He⁺ in a spherical cavity with a Robin wall: local-energy bounds

In atomic units, H = −½∇² − 2/r acts in the 3D continuum region r < 1, with ∂ψ/∂r = −0.25ψ at r = 1. Bound E, the lowest level with ℓ = 0, from both sides. Levels are counted within that sector.

Bounds are rounded outwards (lower ones down, upper ones up). Gaps come from the printed numbers.

Put r = x and write the radial function as f(x). On 0 < x < 1,
  Hf = [−x f″ − 2f′ − 4f]/(2x).
The boundary condition is f′(1) = −(1/4)f(1). If f > 0 inside, E lies between the extremes of the local energy e = Hf/f (Barta). For e to stay finite, f needs f′(0) = −2f(0) (the cusp).

For f = a₀ + a₁x + a₂x² that means 2a₀ + a₁ = 0 and a₀ + 5a₁ + 9a₂ = 0, so f = 1 − 2x + x². It has a multiple zero at an end, and gives no two-sided bound.

Degree 5 allows:
  f = 15 − 30x + 35x² − 25x³ + 11x⁴ − 2x⁵,
  f′ = −30 + 70x − 75x² + 44x³ − 10x⁴,
  f″ = 70 − 150x + 132x² − 40x³,
  2x·Hf = −90x + 160x² − 120x³ + 16x⁴ + 8x⁵,
  e = (−45 + 80x − 60x² + 8x³ + 4x⁴)/(15 − 30x + 35x² − 25x³ + 11x⁴ − 2x⁵).
Expand both polynomials in x^j(1 − x)^(5 − j):
j | numerator | denominator | ratio
0 | −45 | 15 | −3.000
1 | −145 | 45 | −3.222
2 | −190 | 65 | −2.923
3 | −142 | 50 | −2.840
4 | −65 | 21 | −3.095
5 | −13 | 4 | −3.250
The denominators are positive, so f has no other zero and e is a weighted mean of the ratios. Rows 5 and 3 prove −3.250 ≤ E ≤ −2.840. Subdivision sharpens that to −3.250 ≤ E ≤ −2.989, with e least at x = 1.

Degree 7 does better:
  f = 221 − 442x + 521x² − 399x³ + 234x⁴ − 100x⁵ + 29x⁶ − 4x⁷,
  f′ = −442 + 1042x − 1197x² + 936x³ − 500x⁴ + 174x⁵ − 28x⁶,
  f″ = 1042 − 2394x + 2808x² − 2000x³ + 870x⁴ − 168x⁵,
  2x·Hf = −1358x + 2704x² − 3084x³ + 2064x⁴ − 818x⁵ + 108x⁶ + 16x⁷,
  e = (−679 + 1352x − 1542x² + 1032x³ − 409x⁴ + 54x⁵ + 8x⁶)/(221 − 442x + 521x² − 399x³ + 234x⁴ − 100x⁵ + 29x⁶ − 4x⁷).
Expand both polynomials in x^j(1 − x)^(7 − j):
j | numerator | denominator | ratio
0 | −679 | 221 | −3.0724
1 | −3401 | 1105 | −3.0778
2 | −7689 | 2510 | −3.0633
3 | −10163 | 3311 | −3.0695
4 | −8426 | 2743 | −3.0718
5 | −4380 | 1429 | −3.0651
6 | −1334 | 435 | −3.0667
7 | −184 | 60 | −3.0667
Rows 1 and 2, rounded outwards, prove −3.0779 ≤ E ≤ −3.0633. Subdivision sharpens that to −3.0735 ≤ E ≤ −3.0666, with e least near x = 0.08.

The next level in the sector is Δ ≈ 7.42 higher. Polynomials fitted to flatten e about a numerical solution's energy, checked exactly, give:
degree | lower | upper | gap/Δ | seconds
4 | −3.25 | −2.87 | 0.051 | 0.006
6 | −3.0711 | −3.0654 | 7.7e-4 | 0.009
8 | −3.068291 | −3.068246 | 6.1e-6 | 0.01
10 | −3.06826902 | −3.06826879 | 3.1e-8 | 0.02

At E ≈ −3.068 the eigenfunction's series begins 1 − 2x + 2.36x² − 1.81x³ + 1.08x⁴ − 0.514x⁵, and f/221 begins 1 − 2x + 2.36x² − 1.81x³ + 1.06x⁴ − 0.452x⁵. The printed f of degree 7 has ⟨r⟩ ≈ 0.6466, against 0.6465 for the eigenfunction (both uncertified). Its bounds are 9.3e-4 Δ apart, while its mean energy is only 4.8e-8 Δ above E (from unrounded values).

Local-energy bounds on the same level with ∂ψ/∂r = −σψ at r = 1:
σ | lower | upper
0 | −3.3181 | −3.3180
1 | −2.4928 | −2.4927
10 | −0.9637 | −0.9636
∞ (ψ = 0) | −0.5001 | −0.4999